Stability against breakup of d μ⁺ d̄ μ⁻

Four point charges move in continuous three-dimensional space, with H = Σ pᵢ²/2mᵢ + Σᵢ<ⱼ qᵢqⱼ/rᵢⱼ and ħ = 1. Particles 1 to 4 are d, d̄, μ⁺, μ⁻, with charges +1, −1, +1, −1 and masses 17.75, 17.75, 1, 1 in muon masses, so that energies are in muonic hartree. Only Coulomb forces act, and nothing decays. E is the bottom of the spectrum, at zero total momentum. Labels such as 12 name groups of particles. Is there a bound state, and by how much?

All bounds are rounded outwards (lower ones down, upper ones up). Percentages come from the printed numbers and, except the first trial function's, are rounded down.

By the HVZ theorem the continuum starts at the lowest breakup into two fragments. A trial energy proves binding only against lower bounds on those. A fragment with no attraction counts as 0, and a pair with attraction −g/r and ν = 1/mᵢ + 1/mⱼ has −g²/(2ν). Triples are bounded below by a verified local energy (Barta) or by their pairs. Upper bounds come from Gaussians or from their own breakups. Rounded outwards:
12 (d d̄): g = 1, ν = 1/17.75 + 1/17.75, energy −4.4375
14 (d μ⁻), 23: g = 1, ν = 1/17.75 + 1, energy [−0.473334, −0.473333]
34 (μ⁺ μ⁻): g = 1, ν = 2, energy −0.25
123 (d d̄ μ⁺), 124: [−4.444640, −4.437500], not shown to be below its pair 12
134 (d μ⁺ μ⁻), 234: [−0.474095, −0.473333], not shown to be below its pair 14

The breakups, up to symmetry, are:
fragments | their charges | energy
12 + 34 | 0, 0 | −4.6875
123 + 4 | +1, −1 | [−4.444640, −4.437500]
14 + 23 | 0, 0 | [−0.946668, −0.946666]
134 + 2 | +1, −1 | [−0.474095, −0.473333]
13 + 24 | +2, −2 | 0
The lowest is 12 + 34.

A first trial function is exp(−Σ aᵢⱼrᵢⱼ²), with a₁₂ = 22, a₁₄ = a₂₃ = 0.0017, a₃₄ = 0.070 and the rest zero. Its kinetic energy is (3/2)Σaν ≈ (3/2)(22 × 0.1127 + 2 × 0.0017 × 1.056 + 0.070 × 2) ≈ 3.93. Each ⟨1/r⟩ is √(8/(πΩ)), where Ω is the pair's resistance in a network of conductances aᵢⱼ: Ω₁₂ = 0.04545, Ω₁₃ = Ω₂₄ = 297.7, Ω₁₄ = Ω₂₃ = 297.7, Ω₃₄ = 14.11. The potential energy is −7.485 + 2 × 0.09249 − 2 × 0.09249 − 0.4248 ≈ −7.91. The total, about −3.98, is 15% short of −4.687500.

Sums of such Gaussians, symmetrized and with every aᵢⱼ locally optimized as a random search adds terms, under a growing cap on their widths, give in ball arithmetic the upper bounds U. Margins are relative, and rounded down.
Gaussians | U | margin below −4.687500 | seconds
1 | −3.9764 | −15.2% | 0.06
3 | −4.6210 | −1.42% | 0.3
8 | −4.6779 | −0.205% | 0.9
20 | −4.686826 | −0.0144% | 1.8
60 | −4.687315 | −0.00395% | 3.7
200 | −4.687451 | −0.00105% | 16
With one Gaussian, this search's gain over the function above is lost in the rounding.

The best U stays 4.9×10⁻⁵ above the fragments' upper bound, with ⟨r₁₄⟩ = 110 in the last trial state. So no binding is found, though these bounds don't exclude it. A separate splitting of H into triples gives E ≥ −4.700, so the binding energy is at most 0.0125.